Temple's inequality for two bosons and an impurity on a tetrahedron

The bonds ⟨ij⟩ are 1–2, 1–3, 1–4, 2–3, 2–4, 3–4. Two bosons hop with amplitude −t and an impurity with −t′. Two bosons on one site have energy U, and each boson on the impurity's site adds V. Enclose the lowest eigenvalue E₀ for
  (a) t = 2; t′ = 3; U = −4; V = 2
  (b) t = 2; t′ = 1; U = 4; V = −2
  (c) t = 1; t′ = 4; U = 2; V = −1

Bounds on energies and overlaps are rounded outwards (lower ones down, upper ones up). Percentages come from the rounded numbers as printed.

(a) Let ψ depend on the particles' sites, in the order named. No off-diagonal element is positive, so by Perron–Frobenius some ground state is nonnegative and has every symmetry. Up to the site permutations (1 2 3 4) and (1 2), and exchanging the bosons, the amplitudes (with their weights) are ψ₁ on [1,1,1] (4), ψ₂ on [1,1,2] (12), ψ₃ on [1,2,1] (24), ψ₄ on [1,2,3] (24). The weight w counts the configurations that share an amplitude. H is symmetric for the squared norm Σ wψ², and ⟨H⟩ = Σ wψ(Hψ)/Σ wψ². On the amplitudes, H acts as
  (Hψ)₁ = −9ψ₂ − 12ψ₃
  (Hψ)₂ = −3ψ₁ − 10ψ₂ − 4ψ₃ − 8ψ₄
  (Hψ)₃ = −2ψ₁ − 2ψ₂ − 5ψ₃ − 10ψ₄
  (Hψ)₄ = −4ψ₂ − 10ψ₃ − 7ψ₄

Delete row and column 4. What is left maps (2, 2, 1) to (−30, −30, −13), so none of its levels is below the smallest entry-by-entry ratio of the second vector to the first (Barta). By interlacing, the second level of these equations is at least β = −15. Then ⟨(H − E₀)(H − β)⟩ ≥ 0 gives E₀ ≥ ⟨H⟩ − σ²/(β − ⟨H⟩), for a state of variance σ² with ⟨H⟩ < β (Temple), while E₀ ≤ ⟨H⟩.

ψ = (3, 4, 3, 3) has Hψ = (−72, −85, −59, −67), and
  ⟨ψ|ψ⟩ = 36 + 192 + 216 + 216 = 660
  ⟨ψ|Hψ⟩ = −864 − 4080 − 4248 − 4824 = −14016
  ⟨Hψ|Hψ⟩ = 20736 + 86700 + 83544 + 107736 = 298716
So ⟨H⟩ = −14016/660 = −1168/55 ≤ −21.2363 and σ² = 298716/660 − (14016/660)² ≈ 1.6169. In terms of the three sums, Temple's bound is (β⟨ψ|Hψ⟩ − ⟨Hψ|Hψ⟩)/(β⟨ψ|ψ⟩ − ⟨ψ|Hψ⟩), so E₀ ≥ [−15·(−14016) − 298716]/[−15·660 + 14016] = −7373/343 ≥ −21.4957.

ψ = (13, 16, 11, 12) has Hψ = (−276, −339, −233, −258), and
  ⟨ψ|ψ⟩ = 676 + 3072 + 2904 + 3456 = 10108
  ⟨ψ|Hψ⟩ = −14352 − 65088 − 61512 − 74304 = −215256
  ⟨Hψ|Hψ⟩ = 304704 + 1379052 + 1302936 + 1597536 = 4584228
So ⟨H⟩ = −215256/10108 ≤ −21.2956 and σ² = 4584228/10108 − (215256/10108)² ≈ 0.0218. Then E₀ ≥ [−15·(−215256) − 4584228]/[−15·10108 + 215256] ≥ −21.2991. This state's squared overlap with the ground state is at least (β − ⟨H⟩)/(β − E₀) (Eckart), and so by the lower bound at least 0.999.

Hence −21.2991 ≤ E₀ ≤ −21.2956, a gap of 0.020% of the trial energy's depth below the best unsymmetrized configuration (at −4). Numerically (uncertified) E₀ ≈ −21.29665, so the lower bound has 70% of the slack.

(b) Now
  (Hψ)₁ = −3ψ₂ − 12ψ₃
  (Hψ)₂ = −ψ₁ + 2ψ₂ − 4ψ₃ − 8ψ₄
  (Hψ)₃ = −2ψ₁ − 2ψ₂ − 7ψ₃ − 6ψ₄
  (Hψ)₄ = −4ψ₂ − 6ψ₃ − 5ψ₄

Delete row and column 3. What is left maps (2, 4, 5) to (−12, −34, −41), so β = −17/2.

ψ = (4, 3, 4, 3) has Hψ = (−57, −38, −60, −51), and
  ⟨ψ|ψ⟩ = 64 + 108 + 384 + 216 = 772
  ⟨ψ|Hψ⟩ = −912 − 1368 − 5760 − 3672 = −11712
  ⟨Hψ|Hψ⟩ = 12996 + 17328 + 86400 + 62424 = 179148
So ⟨H⟩ = −11712/772 = −2928/193 ≤ −15.1709 and σ² = 179148/772 − (11712/772)² ≈ 1.8982. Then E₀ ≥ [−(17/2)·(−11712) − 179148]/[−(17/2)·772 + 11712] ≥ −15.4556.

ψ = (11, 8, 12, 10) has Hψ = (−168, −123, −182, −154), and
  ⟨ψ|ψ⟩ = 484 + 768 + 3456 + 2400 = 7108
  ⟨ψ|Hψ⟩ = −7392 − 11808 − 52416 − 36960 = −108576
  ⟨Hψ|Hψ⟩ = 112896 + 181548 + 794976 + 569184 = 1658604
So ⟨H⟩ = −108576/7108 ≤ −15.2751 and σ² = 1658604/7108 − (108576/7108)² ≈ 0.0121. Then E₀ ≥ [−(17/2)·(−108576) − 1658604]/[−(17/2)·7108 + 108576] ≥ −15.2770. This state's squared overlap with the ground state is at least 0.999.

Hence −15.2770 ≤ E₀ ≤ −15.2751, a gap of 0.014% of the trial energy's depth below the best unsymmetrized configuration (at −2). Numerically E₀ ≈ −15.27606, so the upper bound has 51% of the slack.

(c) Now
  (Hψ)₁ = −12ψ₂ − 6ψ₃
  (Hψ)₂ = −4ψ₁ − 6ψ₂ − 2ψ₃ − 4ψ₄
  (Hψ)₃ = −ψ₁ − ψ₂ − 7ψ₃ − 10ψ₄
  (Hψ)₄ = −2ψ₂ − 10ψ₃ − 6ψ₄

Delete row and column 4. What is left maps (5, 4, 2) to (−60, −48, −23), so β = −12.

ψ = (3, 3, 4, 4) has Hψ = (−60, −54, −74, −70), and
  ⟨ψ|ψ⟩ = 36 + 108 + 384 + 384 = 912
  ⟨ψ|Hψ⟩ = −720 − 1944 − 7104 − 6720 = −16488
  ⟨Hψ|Hψ⟩ = 14400 + 34992 + 131424 + 117600 = 298416
So ⟨H⟩ = −16488/912 = −687/38 ≤ −18.0789 and σ² = 298416/912 − (16488/912)² ≈ 0.3622. Then E₀ ≥ [−12·(−16488) − 298416]/[−12·912 + 16488] = −4190/231 ≥ −18.1386.

ψ = (13, 12, 16, 15) has Hψ = (−240, −216, −287, −274), and
  ⟨ψ|ψ⟩ = 676 + 1728 + 6144 + 5400 = 13948
  ⟨ψ|Hψ⟩ = −12480 − 31104 − 110208 − 98640 = −252432
  ⟨Hψ|Hψ⟩ = 230400 + 559872 + 1976856 + 1801824 = 4568952
So ⟨H⟩ = −252432/13948 ≤ −18.0980 and σ² = 4568952/13948 − (252432/13948)² ≈ 0.0300. Then E₀ ≥ [−12·(−252432) − 4568952]/[−12·13948 + 252432] ≥ −18.1030. This state's squared overlap with the ground state is at least 0.999.

Hence −18.1030 ≤ E₀ ≤ −18.0980, a gap of 0.029% of the trial energy's depth below the best unsymmetrized configuration (at −1). Numerically E₀ ≈ −18.09937, so the lower bound has 73% of the slack.